Choosing moments to bound the energy of a seven-site cluster with 13 bonds in the Hubbard model

The seven sites have one orbital each, and the 13 bonds are 1–2–3–4–5–6, 1–4, 1–5, 1–6, 1–7, 2–5, 3–5, 4–7 and 5–7. The Hamiltonian is H = −t Σ hᵢⱼ + U Σ nᵢ↑nᵢ↓, where hᵢⱼ = Σσ (c†ᵢσ cⱼσ + h.c.) hops along a bond. Here t = 1 and U = 6, so energies are in units of t.

E₀ is the lowest energy of this finite lattice model with four electrons. Which of nine families of constraints raise a lower bound on it most cheaply?

Bounds are rounded outwards (lower ones down, upper ones up), and in the table of candidates, shares between 1.5% and 2% are rounded down. Unless stated otherwise, gaps and percentages come from the printed numbers.

The one-electron levels are −4.013, −0.772, −0.503, 0.333, 1, 1.737 and 2.219, so four free electrons close a shell below a gap of 0.269, at a total of −9.57. With the interaction, the best determinant found, with Sᶻ = 1, gives E₀ ≤ −7.170, and a Lanczos vector of spin 1 over 441 determinants gives E₀ ≤ −7.835. Their difference, 0.665, serves as the correlation energy.

A ground state makes the matrix ⟨A†B⟩ positive semidefinite for A, B in any list of operators, and has ⟨A†(Σnᵢ − 4)⟩ = 0, so the least ⟨H⟩ under these conditions is a lower bound. The first list has 1, cᵢσ, nᵢ, nᵢ↑nᵢ↓, cᵢ↑cᵢ↓, the spins Sᵢ and their adjoints. Averaging over spin rotations leaves 161 unknown moments, and the bound is −9.570, which up to rounding is no better than dropping the interaction. No state has the optimal moments found. They make site 3 empty, single and double with probabilities p₀ = 0.001, p₁ = 0.999 and p₂ = 0.000, for which Cauchy–Schwarz limits √(⟨h₂₃⟩² + ⟨h₃₄⟩² + ⟨h₃₅⟩²) to √(8p₁)(√p₀ + √p₂) = 0.09, yet they have √(1.591² + 0.433² + 0.743²) = 1.81.

At site 2 the equations of motion are
  [c₂↑, H] = −c₁↑ − c₃↑ − c₅↑ + 6n₂↓c₂↑,
  [n₂↓c₂↑, H] = 6n₂↓c₂↑ − (n₂↓c₁↑ − S⁻₂c₁↓ + c†₁↓c₂↑c₂↓) − (n₂↓c₃↑ − S⁻₂c₃↓ + c†₃↓c₂↑c₂↓) − (n₂↓c₅↑ − S⁻₂c₅↓ + c†₅↓c₂↑c₂↓).
They suggest some of these nine candidates, each taken together with adjoints, spin-rotated images and i ↔ j:
- Hubbard operators: nᵢ↓cᵢ↑ on the 7 sites
- bond hops: c†ᵢσ cⱼσ′ on the 13 bonds
- spin-dressed electrons: Sᶻᵢcⱼ↑ + S⁻ᵢcⱼ↓ on the 13 bonds
- pair-dressed holes: c†ⱼ↓cᵢ↑cᵢ↓ on the 13 bonds
- exchange operators: Sᵢ·Sⱼ on the 13 bonds
- distant spin dressings: Sᶻᵢcₖ↑ + S⁻ᵢcₖ↓ on the 8 pairs i, k two bonds apart
- distant charge dressings: nᵢcₖ↑ on the 8 pairs i, k two bonds apart
- three-site density matrices: ρ ⪰ 0 on the 25 connected triples
- stationarity conditions: ⟨[H, A†B]⟩ = 0, true of any eigenstate, for A and B of the form cᵢ↑ or nᵢ↓cᵢ↑

Each round tries every candidate left. The table gives the share of the remaining gap that it closes, and in brackets the moments that it adds. Of those that close at least 2% and a third of the round's largest share, the best per added moment is kept. A row ends when its family is kept, and too large means over 3500 moments. We stop after six rounds. Figures for sets whose bounds aren't printed use unrounded values.

candidate | round 1 | round 2 | round 3 | round 4 | round 5 | round 6
Hubbard operators | 52% (63)
bond hops | 38% (418) | 32% (392) | 22% (344) | 5% (245) | 5% (204) | 5% (122)
spin-dressed electrons | 0% (440) | 70% (483) | 69% (707)
pair-dressed holes | 44% (386) | 23% (490) | 17% (734) | 18% (853) | 36% (1090)
exchange operators | 0% (184) | 0% (184) | 4% (177) | 1.7% (119) | 1% (119) | 1% (119)
distant spin dressings | 0% (200) | 59% (238)
distant charge dressings | 0.3% (190) | 21% (228) | 23% (314) | 17% (502)
three-site density matrices | 50% (1763) | 66% (1700) | 42% (1632) | 28% (1325) | 31% (1223) | too large
stationarity conditions | 0% (84) | 16% (62) | 7% (62) | 0.4% (62) | 0.4% (62) | 3% (13)

round | added | moments | largest block | seconds for the kept set | E₀ ≥ | gap/correlation energy
1 | Hubbard operators | 224 | 14 | 0.06 | −8.676 | 126%
2 | distant spin dressings | 462 | 30 | 0.3 | −8.183 | 52%
3 | spin-dressed electrons | 1169 | 56 | 1.2 | −7.943 | 16%
4 | distant charge dressings | 1671 | 72 | 3.4 | −7.925 | 14%
5 | pair-dressed holes | 2761 | 98 | 12 | −7.893 | 8.7%
6 | stationarity conditions | 2774 | 98 | 11 | −7.891 | 8.4%

The spin-dressed electrons work together with the Hubbard operators: they raise the bound by under 0.001 in round 1, but by 0.592 in round 2. Once the spin-dressed electrons are in, the gain from three-site density matrices falls from 0.144 to 0.030. Leaving one family out of the final set multiplies its gap by 11 (Hubbard operators), 2.9 (distant spin dressings), 3.5 (spin-dressed electrons), 1.55 (distant charge dressings), 1.60 (pair-dressed holes) and 1.04 (stationarity conditions).

Here are some uncertified moments of the optima found, beside the trial state's. Spin correlations are left out where the energy needn't fix them yet.

moment | round 1 | round 2 | round 6 | trial state
⟨n₁⟩ | 0.522 | 0.520 | 0.513 | 0.505
⟨n₂⟩ | 0.558 | 0.570 | 0.575 | 0.552
⟨n₃⟩ | 0.657 | 0.617 | 0.607 | 0.582
⟨n₄⟩ | 0.582 | 0.560 | 0.529 | 0.538
⟨n₅⟩ | 0.492 | 0.510 | 0.523 | 0.526
⟨n₁↑n₁↓⟩ | 0.015 | 0.022 | 0.025 | 0.026
⟨n₂↑n₂↓⟩ | 0.007 | 0.010 | 0.015 | 0.015
⟨n₃↑n₃↓⟩ | 0.007 | 0.010 | 0.017 | 0.015
⟨n₄↑n₄↓⟩ | 0.013 | 0.017 | 0.021 | 0.023
⟨n₅↑n₅↓⟩ | 0.025 | 0.027 | 0.031 | 0.032
⟨h₁₂⟩ | 0.302 | 0.252 | 0.368 | 0.399
⟨h₁₄⟩ | 0.593 | 0.564 | 0.582 | 0.593
⟨h₁₅⟩ | 0.857 | 0.875 | 0.874 | 0.889
⟨h₁₆⟩ | 0.867 | 0.892 | 0.787 | 0.765
⟨h₁₇⟩ | 0.766 | 0.679 | 0.690 | 0.657
⟨S₁·S₂⟩ | – | – | −0.013 | −0.007
⟨S₁·S₄⟩ | – | – | −0.044 | −0.040
⟨S₁·S₅⟩ | – | – | −0.109 | −0.114
⟨S₁·S₆⟩ | – | – | −0.071 | −0.069

The mean occupations per one-electron orbital, each rounded on its own, are:

level | round 1 | round 2 | round 6 | trial state
−4.013 | 1.952 | 1.872 | 1.891 | 1.897
−0.772 | 1.157 | 1.204 | 1.064 | 0.982
−0.503 | 0.884 | 0.871 | 0.892 | 0.972
0.333 | 0.002 | 0.026 | 0.067 | 0.052
1.000 | 0.002 | 0.010 | 0.035 | 0.039
1.737 | 0.002 | 0.009 | 0.027 | 0.030
2.219 | 0.001 | 0.008 | 0.023 | 0.028

With the multipliers checked in interval arithmetic, the families kept give −7.891 ≤ E₀ ≤ −7.835. For other values of U, here is the bracket with the first list and Hubbard operators, and the share of it that one more family closes. Families that would need 1800 moments or more in the original model are left out.

U | −8 | −2 | 1 | 2 | 4 | 8 | 16
E₀ ≤ | −19.489 | −11.257 | −9.017 | −8.639 | −8.170 | −7.588 | −7.048
E₀ ≥ | −20.254 | −11.604 | −9.227 | −9.079 | −8.853 | −8.531 | −8.178
bond hops | 5% | 10% | 35% | 32% | 32% | 30% | 28%
spin-dressed electrons | 13% | 26% | 73% | 70% | 71% | 70% | 67%
pair-dressed holes | 23% | 23% | 30% | 24% | 23% | 22% | 18%
exchange operators | 0% | 0% | 0% | 0% | 0% | 0% | 0%
distant spin dressings | 10% | 36% | 62% | 58% | 60% | 56% | 45%
distant charge dressings | 16% | 37% | 29% | 22% | 22% | 20% | 16%
stationarity conditions | 1% | 1% | 9% | 10% | 14% | 18% | 22%